Quenched free energy of a disordered hard-core gas on a ladder

No two neighbouring sites of an infinite two-leg ladder may both be occupied. A step adds a rung, with weight u for a particle on the first leg, v for one on the second, or w if it is empty. Steps are independently of type A with u = 3 or B with u = 6, equally likely, and v = 1 and w = 1 throughout. Bound γ = lim ⟨ln Z⟩/N = −βf per step.

Bounds are rounded outwards (lower ones down, upper ones up), and the gaps between them come from the printed numbers.

The state is the last rung, 00, 10 or 01. From the old state (row) to the new (column), the transfer matrices are A = [1 3 1; 1 0 1; 1 3 0] and B = [1 6 1; 1 0 1; 1 6 0].

By Jensen, averaging Z itself bounds γ from above: (1/2)A + (1/2)B = [2 9 2; 2 0 2; 2 9 0]/2 has the characteristic polynomial 2λ³ − 2λ² − 20λ − 9 and top eigenvalue 3.87793, so γ ≤ 1.3554. Multiplying each type's matrix by some c > 0 only adds ⟨ln c⟩ to γ, but can improve this annealed bound (Morita). Annealing shifts the types' frequencies to 0.438 and 0.562, and c = (9, 7) counters that. It gives [16 69 16; 16 0 16; 16 69 0]/2, with eigenvalue 30.5387, and subtracting (1/2) ln 9 + (1/2) ln 7 leaves γ ≤ 1.3475. Such weights on runs of 2, 3 and 4 steps give 1.347302, 1.347259 and 1.347244. From below, ln Z is convex in the entries' logarithms, so each entry may be replaced by its geometric mean: [1 4.2426 1; 1 0 1; 1 4.2426 0] has eigenvalue 3.7944, and γ ≥ 1.3335.

End the product of matrices with the column e = (2, 1, 2), which doesn't change γ. A step M after the k steps W multiplies Z by a weighted mean of the ratios of WMe's components to We's, whatever came earlier. So the mean logarithms of the least and greatest ratio bound γ.
k = 0: Ae = (7, 4, 5): 5/2 to 4; Be = (10, 4, 8): 4 to 5. So (1/2) ln(5/2) + (1/2) ln 4 ≤ γ ≤ (1/2) ln 4 + (1/2) ln 5, or 1.151 ≤ γ ≤ 1.498.
k = 1: AAe = (24, 12, 19): 3 to 19/5; ABe = (30, 18, 22): 30/7 to 9/2; BAe = (36, 12, 31): 3 to 31/8; BBe = (42, 18, 34): 21/5 to 9/2. So (1/2) ln 3 + (1/4) ln(30/7) + (1/4) ln(21/5) ≤ γ ≤ (1/4) ln(19/5) + (1/2) ln(9/2) + (1/4) ln(31/8), or 1.271 ≤ γ ≤ 1.425.
k = 2: AAAe = (79, 43, 60): 60/19 to 43/12; AABe = (106, 52, 84): 13/3 to 84/19; ABAe = (103, 67, 72): 36/11 to 67/18; ABBe = (130, 76, 96): 38/9 to 48/11; BAAe = (115, 43, 96): 96/31 to 43/12; BABe = (160, 52, 138): 13/3 to 138/31; BBAe = (139, 67, 108): 54/17 to 67/18; BBBe = (184, 76, 150): 38/9 to 75/17. So 1.304 ≤ γ ≤ 1.390.
k = 3: AAAAe = (268, 139, 208): 139/43 to 52/15; AAABe = (346, 190, 262): 131/30 to 190/43; AABAe = (376, 175, 304): 175/52 to 76/21; AABBe = (454, 226, 358): 179/42 to 113/26; ABAAe = (340, 211, 244): 211/67 to 61/18; ABABe = (454, 298, 316): 79/18 to 298/67; ABBAe = (448, 247, 340): 13/4 to 85/24; ABBBe = (562, 334, 412): 103/24 to 167/38; BAAAe = (397, 139, 337): 139/43 to 337/96; BAABe = (502, 190, 418): 209/48 to 190/43; BABAe = (577, 175, 505): 175/52 to 505/138; BABBe = (682, 226, 586): 293/69 to 113/26; BBAAe = (469, 211, 373): 211/67 to 373/108; BBABe = (610, 298, 472): 118/27 to 298/67; BBBAe = (649, 247, 541): 13/4 to 541/150; BBBBe = (790, 334, 640): 64/15 to 167/38. So 1.320 ≤ γ ≤ 1.372.

Gaps are relative to the plain annealed bound's excess over the last row's midpoint, 0.0082.
k | sequences | γ ≥ | γ ≤ | gap | time
3 | 16 | 1.320 | 1.372 | 634% | <0.01 s
4 | 32 | 1.332 | 1.364 | 390% | <0.01 s
5 | 64 | 1.337 | 1.356 | 232% | <0.01 s
6 | 128 | 1.342 | 1.353 | 134% | <0.01 s
7 | 256 | 1.3438 | 1.3504 | 80% | <0.01 s
8 | 512 | 1.3453 | 1.3493 | 49% | <0.01 s
10 | 2,048 | 1.3465 | 1.3480 | 18% | 0.01 s
12 | 8,192 | 1.34700 | 1.34749 | 6.0% | 0.05 s
14 | 32,768 | 1.34715 | 1.34733 | 2.2% | 0.2 s
16 | 131,072 | 1.347205 | 1.347268 | 0.77% | 0.8 s
18 | 524,288 | 1.347224 | 1.347247 | 0.28% | 3 s

The periodic chain AB = [5 12 4; 2 12 1; 4 6 4] grows at 1.3838 per step, above γ. Long pure stretches, with eigenvalues 3.3539 and 4.3258, give 1.3374, below γ.